A massless particle in a Gaussian shell in one dimension: local-energy bounds for a nonlocal operator

In the continuum in one dimension (ħ = c = 1), H = |p| + V(r), where |p| = √(−∇²), r = |x| and V = −10e^(−(r − 2)²). Bound the lowest level E for even parity and odd parity. Gaps are relative to the binding energy.

Bounds are rounded outwards (lower ones down, upper ones up). Gaps come from the printed numbers.

Dividing out x turns the odd sector into the radial problem in D = 3 dimensions, and the even one has D = 1. The kernel of |p| is negative off the diagonal, so Barta's inequality survives: E ≥ inf L, with L = V + (|p|ψ)/ψ, for any positive ψ. Take ψ = z^h Q(z), with z = a²/(a² + r²), h = (D + 1)/2 and a polynomial Q. Since z^h is the Poisson kernel, |p| acts on it by a derivative in a, and further derivatives give |p|z^(h+j) = z^h Tⱼ(z)/a, with T₀ = 2hz − 1 and Tⱼ₊₁ = Tⱼ + [Tⱼ/2 − (1 − z)(hTⱼ + zTⱼ′)]/(h + j). For each number of terms, a is chosen anew and linear programs choose Q, which is rounded to integers, and interval arithmetic proves each infimum. The tables show L at a few radii, the Ritz upper bound from the same functions, and the gap between the two bounds.

For even parity, D = 1, and the recursion starts with T₀ = −1 + 2z, T₁ = −1/2 − 2z + 4z², T₂ = −3/8 − 3z/4 − 3z² + 6z³ and T₃ = −5/16 − z/2 − z² − 4z³ + 8z⁴.
- a = 4 and Q = 1 give L = V + (−1 + 2z)/4 ≥ −9.9, tightest at r ≈ 2.0. This ψ has ⟨|p|⟩ = 1/8 and ⟨V⟩ ≈ −3.6143.
- a = 2 and Q = 21 − 20z give L = V + (−11 + 82z − 80z²)/(2Q) ≥ −9.6, tightest at r ≈ 2.0.
- a = 2 and Q = 1 + 160z − 352z² + 194z³ give L = V + (−77 − 1208z + 12016z² − 23104z³ + 12416z⁴)/(16Q) ≥ −9.3, tightest at r ≈ 2.0.
- a = 2 and Q = 54 − 677z + 3076z² − 6073z³ + 5409z⁴ − 1788z⁵ give L ≥ −8.82, tightest at r ≈ 2.0.
- With three terms the search removed under 15% of the error, so no bound is listed.
terms | L(0.4) | L(1.2) | L(2.5) | L(5) | L(12) | lower | upper | gap | lower bound's time
1 | −0.53 | −5.06 | −7.68 | −0.06 | −0.20 | −9.9 | −3.489 | 81% | 8 ms
2 | −2.50 | −4.79 | −7.45 | −0.03 | −0.22 | −9.6 | −4.431 | 65% | 0.1 s
4 | −2.62 | −5.55 | −7.21 | −0.26 | −1.25 | −9.3 | −6.593 | 34% | 0.3 s
6 | 0.56 | −7.67 | −7.27 | −0.37 | 0.03 | −8.82 | −7.443 | 17% | 2.6 s
With up to eight terms Ritz reaches −7.766, which leaves a gap of 13% of the binding energy, itself about 7.94.

For odd parity, D = 3, and the recursion starts with T₀ = −1 + 4z, T₁ = −1/4 − 2z + 6z², T₂ = −1/8 − z/2 − 3z² + 8z³ and T₃ = −5/64 − z/4 − 3z²/4 − 4z³ + 10z⁴.
- a = 3 and Q = 1 give L = V + (−1 + 4z)/3 ≥ −9.5, tightest at r ≈ 2.0. This ψ has ⟨|p|⟩ = 1/2 and ⟨V⟩ ≈ −5.1793.
- a = 1.5 and Q = 5 − 13z + 9z² give L = V + (−23 + 332z − 840z² + 576z³)/(12Q) ≥ −9.2, tightest at r ≈ 2.0.
- a = 2 and Q = 49 − 569z + 2443z² − 4717z³ + 4187z⁴ − 1392z⁵ give L ≥ −8.57, tightest at r ≈ 2.0.
- With two or four terms the search removed under 15% of the error, so no bound is listed.
terms | L(0.4) | L(1.2) | L(2.5) | L(5) | L(12) | lower | upper | gap | lower bound's time
1 | 0.20 | −4.46 | −7.33 | 0.02 | −0.25 | −9.5 | −4.679 | 61% | 7 ms
3 | 2.00 | −5.73 | −7.15 | −0.02 | −0.31 | −9.2 | −5.922 | 42% | 0.2 s
6 | 1.06 | −7.93 | −7.20 | 0.25 | 0.005 | −8.57 | −7.534 | 13% | 2.7 s
With up to eight terms Ritz reaches −7.755, which leaves a gap of 10% of the binding energy, itself about 7.87.

These bounds don't separate even parity from odd parity.